Lowest level of a quantum-well structure with 500 meV barriers

In this cross-section the outer rectangles reach to infinity. The inner columns are 5, 5 and 5 nm wide, and the inner rows, from the top, 3 and 4 nm high.

  1   [2]   3    4    5
  6   [7]  [8]  [9]  10
 11   12  [13] [14]  15
 16   17  [18]  19   20

Brackets mark the well material, with V = 0 and effective mass m = 0.04. Elsewhere V = 500 meV and m = 0.08. Bound the lowest level E of −∇·c∇ + V in the plane, where c = (38.1/m) meV·nm², and its binding energy below the continuum of the quantum wells. Where is the coarse lower bound's slack?

Bounds, including those on the binding energy, are rounded outwards (lower ones down, upper ones up). Gaps and binding energies come from the printed bounds.

In meV and nm, c = 952.5 in the well and 476.3 outside. Motion along any one column or row costs at least that line's one-dimensional lowest level ε.

line | well widths | ε ≥
column 1, 6, 11, 16 | no well | 500
column 2, 7, 12, 17 | unbounded | 0
column 3, 8, 13, 18 | unbounded | 0
column 4, 9, 14, 19 | 7 nm | 80.3
column 5, 10, 15, 20 | no well | 500
row 1, 2, 3, 4, 5 | 5 nm | 121.8
row 6, 7, 8, 9, 10 | 15 nm | 26.3
row 11, 12, 13, 14, 15 | 10 nm | 49
row 16, 17, 18, 19, 20 | 5 nm | 121.8

The outermost lines put the continuum's edge between 121.880 and 121.881. With ε as the potential along the other axis, and the smaller c throughout, the adiabatic bound is E ≥ 25.7 by columns and 70.7 by rows. Hard walls around a 10×7 nm rectangle give E ≤ 952.5×149π²/4900 ≤ 285.9, too high to show binding.

Hersch's method gives each shared border its own number p, and adds p∫ψ² over that border to the energy on one side and −p∫ψ² on the other, which changes nothing in total. Each rectangle then separates into intervals with these Robin coefficients at their ends (c∂ψ/∂n + pψ = 0), and E is at least the lowest rectangle's level. The table gives each interval's two coefficients and its ground state, with rounded constants and coordinates measured within the rectangle, and adds up the exact levels, each rounded down.

rectangle | x ends: ground state | y ends: ground state | level ≥
1 | (open, −430): exp(0.903x) | (−20, open): exp(−0.0420y) | 500 − 388.3 − 0.9 = 110.8
2 | (430, 270): cos(0.330x − 0.94) | (−80, open): exp(−0.0840y) | 103.6 − 6.8 = 96.8
3 | (−270, −140): cosh(0.578(5−x) − 0.56) | (−340, open): exp(−0.714y) | 500 − 159.1 − 242.8 = 98.1
4 | (140, 340): sin(0.358(5−x) + 0.47) | (−470, open): exp(−0.987y) | 500 + 61.1 − 463.9 = 97.2
5 | (−340, open): exp(−0.714x) | (−270, open): exp(−0.567y) | 500 − 242.8 − 153.1 = 104.1
6 | (open, −480): exp(1.01x) | (420, 20): sin(0.412y + 0.44) | 500 − 483.8 + 80.7 = 96.9
7 | (480, −120): sin(0.0860x + 0.17) | (230, 80): cos(0.309y − 0.66) | 7.0 + 91.1 = 98.1
8 | (120, 60): cos(0.185x − 0.60) | (−40, 340): cos(0.260y + 0.16) | 32.6 + 64.5 = 97.1
9 | (−60, 450): sin(0.174(5−x) + 0.35) | (−70, 470): sin(0.268(3−y) + 0.50) | 28.8 + 68.6 = 97.4
10 | (−450, open): exp(−0.945x) | (−50, 270): sin(0.253(3−y) + 0.42) | 500 − 425.2 + 30.3 = 105.1
11 | (open, −110): exp(0.231x) | (50, −420): cosh(0.883y + 0.12) | 500 − 25.5 − 371.4 = 103.1
12 | (110, −360): cosh(0.756x + 0.32) | (20, −230): cosh(0.498y + 0.084) | 500 − 272.5 − 118.3 = 109.2
13 | (360, 70): cos(0.253x − 0.98) | (120, 40): cos(0.196y − 0.57) | 60.8 + 36.5 = 97.3
14 | (−70, 470): sin(0.166(5−x) + 0.32) | (280, 70): cos(0.272y − 0.82) | 26.2 + 70.4 = 96.6
15 | (−470, open): exp(−0.987x) | (420, 50): sin(0.365y + 0.39) | 500 − 463.9 + 63.3 = 99.4
16 | (open, −430): exp(0.903x) | (open, −50): exp(0.105y) | 500 − 388.3 − 5.3 = 106.4
17 | (430, −430): exp(0.903x) | (open, −20): exp(0.0420y) | 500 − 388.3 − 0.9 = 110.8
18 | (430, 330): cos(0.343x − 0.92) | (open, −120): exp(0.126y) | 111.7 − 15.2 = 96.5
19 | (−330, 120): cosh(0.694(5−x) + 0.38) | (open, −280): exp(0.588y) | 500 − 229.1 − 164.7 = 106.2
20 | (−120, open): exp(−0.252x) | (open, −420): exp(0.882y) | 500 − 30.3 − 370.4 = 99.3

Hence E ≥ 96.5, set by rectangle 18. Subdividing tightens this. Each row below uses the optimal p on its grid for the lower bound, and Rayleigh–Ritz with piecewise biquadratic functions for the upper one. Those end in exponential tails.

parts per inner side | per open side | numbers p | lower | upper | gap/binding | time
1 | 1 | 31 | 97.6 | 122.6 | 137% | 6 ms
2 | 2 | 142 | 102.2 | 104.8 | 14% | 20 ms
4 | 4 | 604 | 103.24 | 103.77 | 2.9% | 60 ms
8 | 8 | 2488 | 103.57 | 103.71 | 0.77% | 0.4 s
16 | 17 | 10676 | 103.661 | 103.695 | 0.19% | 2.4 s

It binds by 18.185 to 18.220 meV (the table divides by the first), where the adiabatic bound allows 51.2 and the certificate 25.4.

With undivided rectangles, the best p makes all 20 levels equal, and their Lagrange multipliers act as probabilities. On the best trial state the 20 inequalities have a total slack of 103.695 − 97.6 ≈ 6.1. The shares, uncertified, are:

rectangle | multiplier | trial probability | slack
13 | 23.6% | 26.6% | 3.4%
18 | 18.1% | 18.6% | 5.5%
14 | 14.8% | 15.9% | 4.0%
8 | 13.4% | 14.1% | 6.8%
9 | 7.8% | 9.0% | 0.3%
2 | 10.6% | 4.5% | 7.3%
7 | 4.8% | 3.8% | 7.3%
19 | 1.7% | 2.1% | 28.8%
12 | 1.2% | 1.5% | 13.0%
3 | 1.5% | 1.5% | 20.1%
17 | 0.9% | 0.9% | 0.5%
4 | 0.5% | 0.6% | 1.8%
20 | <0.1% | <0.1% | 0.5%
the other seven together | 1.1% | 0.9% | 0.7%